Is Seidl's plan optimal for four electrons with a softened Coulomb repulsion?

On a continuous line, the unit cells from x = 0 to 7 have constant densities ρ = A 0.8, B 0.65, C 0.45, D 0.7, E 0.2, F 0.45, G 0.75. Pairs at distance d repel with w = 1/√(d² + 6.25). V is the least mean repulsion of any plan, a joint distribution of the 4 positions with density ρ.

Bounds on V are rounded outwards (lower ones down, upper ones up), and percentages come from the printed numbers. Numbers after “at least” are rounded down, and those after “within” up, as is the constant κ.

With ∫xρ = 13.2 and ∫x²ρ ≈ 62.733, the mean d² of a pair is at most (2/3)(62.733 − 174.24/4) ≈ 12.78, which would need a fixed centre of mass. As w is falling and convex in d², V ≥ 1.375.

The running totals of ρ are 0.8, 1.45, 1.9, 2.6, 2.8, 3.25, 4. Seidl's plan puts particles where they reach t, t + 1, t + 2 and t + 3, for t uniform in (0, 1), moving linearly through
t | positions | repulsion, at the unrounded positions
0 | 0, 1.31, 3.14, 5.44 | 1.594
0.25 | 0.31, 1.69, 3.5, 6 | 1.566
0.45 | 0.56, 2, 3.79, 6.27 | 1.564
0.6 | 0.75, 2.33, 4, 6.47 | 1.567
0.8 | 1, 2.78, 5, 6.73 | 1.539
0.9 | 1.15, 3, 5.22, 6.87 | 1.542
1 | 1.31, 3.14, 5.44, 7 | 1.542
Integrating over t gives V ≤ 1.561372. The plan would be optimal if w were convex in d, but w is concave below d ≈ 1.77. The tangent at d = 3.19 stays under w down to 0, and using it on that stretch makes w convex and gives V ≥ 1.530643. The two differ because neighbours come within 1.31.

A plan on cell centres becomes a continuous one, with the same distances, when all particles slide together across their cells. This one gives V ≤ 1.569:
probability | cells | d | repulsion, rounded
0.05 | ABDF | 1, 3, 5, 2, 4, 2 | 0.371 + 0.256 + 0.179 + 0.312 + 0.212 + 0.312 = 1.642
0.2 | ABDG | 1, 3, 6, 2, 5, 3 | 0.371 + 0.256 + 0.154 + 0.312 + 0.179 + 0.256 = 1.528
0.25 | ACDG | 2, 3, 6, 1, 4, 3 | 0.312 + 0.256 + 0.154 + 0.371 + 0.212 + 0.256 = 1.561
0.2 | ACEG | 2, 4, 6, 2, 4, 2 | 0.312 + 0.212 + 0.154 + 0.312 + 0.212 + 0.312 = 1.514
0.1 | ADDG | 3, 3, 6, 0, 3, 3 | 0.256 + 0.256 + 0.154 + 0.400 + 0.256 + 0.256 = 1.578
0.2 | BBFF | 0, 4, 4, 4, 4, 0 | 0.400 + 0.212 + 0.212 + 0.212 + 0.212 + 0.400 = 1.648

For a lower bound, take any plan and round each coordinate up or down at random, independently and without bias, to a mesh of spacing h. That adds a variance of h²/6 on average, so if w″ ≤ κ the repulsion rises by at most κh²/6 for each pair, or κh² in all. Here w″ peaks at d² = 9.375, and κ = 0.013 suffices. Whatever the plan, each cell's weight goes equally to its ends, giving node occupations m. So for any potential u on the nodes, the rounded plan costs at least the mesh bound, Σmu + min(repulsion − Σu), minimized over all their configurations. For h = 1, with an optimal u rounded:
x = 0, 1, 2, 3, 4, 5, 6, 7: m = 0.4, 0.725, 0.55, 0.575, 0.45, 0.325, 0.6, 0.375; u = 0.081, 0.209, 0.27, 0.3, 0.267, 0.223, 0.114, 0
Rounded down, Σmu is 0.7659 and the minimum is 0.7825, with particles at 1, 2, 5 and 5.

Finer meshes, with upper bounds from sliding plans across cells of side h (the best of which stands for V in gap/V), give
h | nodes | mesh bound | κh², rounded up | V ≥ | V ≤ | gap/V | time
1 | 8 | 1.548 | 0.013 | 1.535 | 1.569 | 2.2% | 0.01 s
1/2 | 15 | 1.5550 | 0.0033 | 1.5517 | 1.5601 | 0.54% | 0.02 s
1/4 | 29 | 1.55640 | 0.00082 | 1.55558 | 1.55759 | 0.13% | 0.05 s
1/8 | 57 | 1.55671 | 0.00021 | 1.55650 | 1.55707 | 0.037% | 0.3 s
1/16 | 113 | 1.556832 | 0.000051 | 1.556781 | 1.556900 | 0.0076% | 4 s

In the finest mesh plan, particles can coincide, and the centre of mass has variance 0.096, against 0.26 in Seidl's. A particle's mean distance to its nearest neighbour, by its cell, is (uncertified)
cell | A | B | C | D | E | F | G
Seidl's plan | 1.48 | 1.51 | 1.65 | 1.80 | 1.85 | 2.06 | 2.16
mesh plan | 1.85 | 0.76 | 1.40 | 1.20 | 2.06 | 1.17 | 2.50

The best of these bounds are 1.556781 ≤ V ≤ 1.556900, so Seidl's plan is too high by at least 0.28%. Changing the range in w = 1/√(d² + s), and taking the better of the mesh h = 1/8 and the bounds from Seidl's plan:
s | V ≥ | V ≤ | Seidl's plan | which is
1 | 2.1191 | 2.1192 | 2.1192 | optimal, as the tangent at d = 1.28 leaves w unchanged at all its distances
2.25 | 1.9189 | 1.9200 | 1.9200 | within 0.058%, but not proved optimal
16 | 1.17554 | 1.17574 | 1.18430 | too high by at least 0.72%
56.25 | 0.72858 | 0.72864 | 0.73166 | too high by at least 0.41%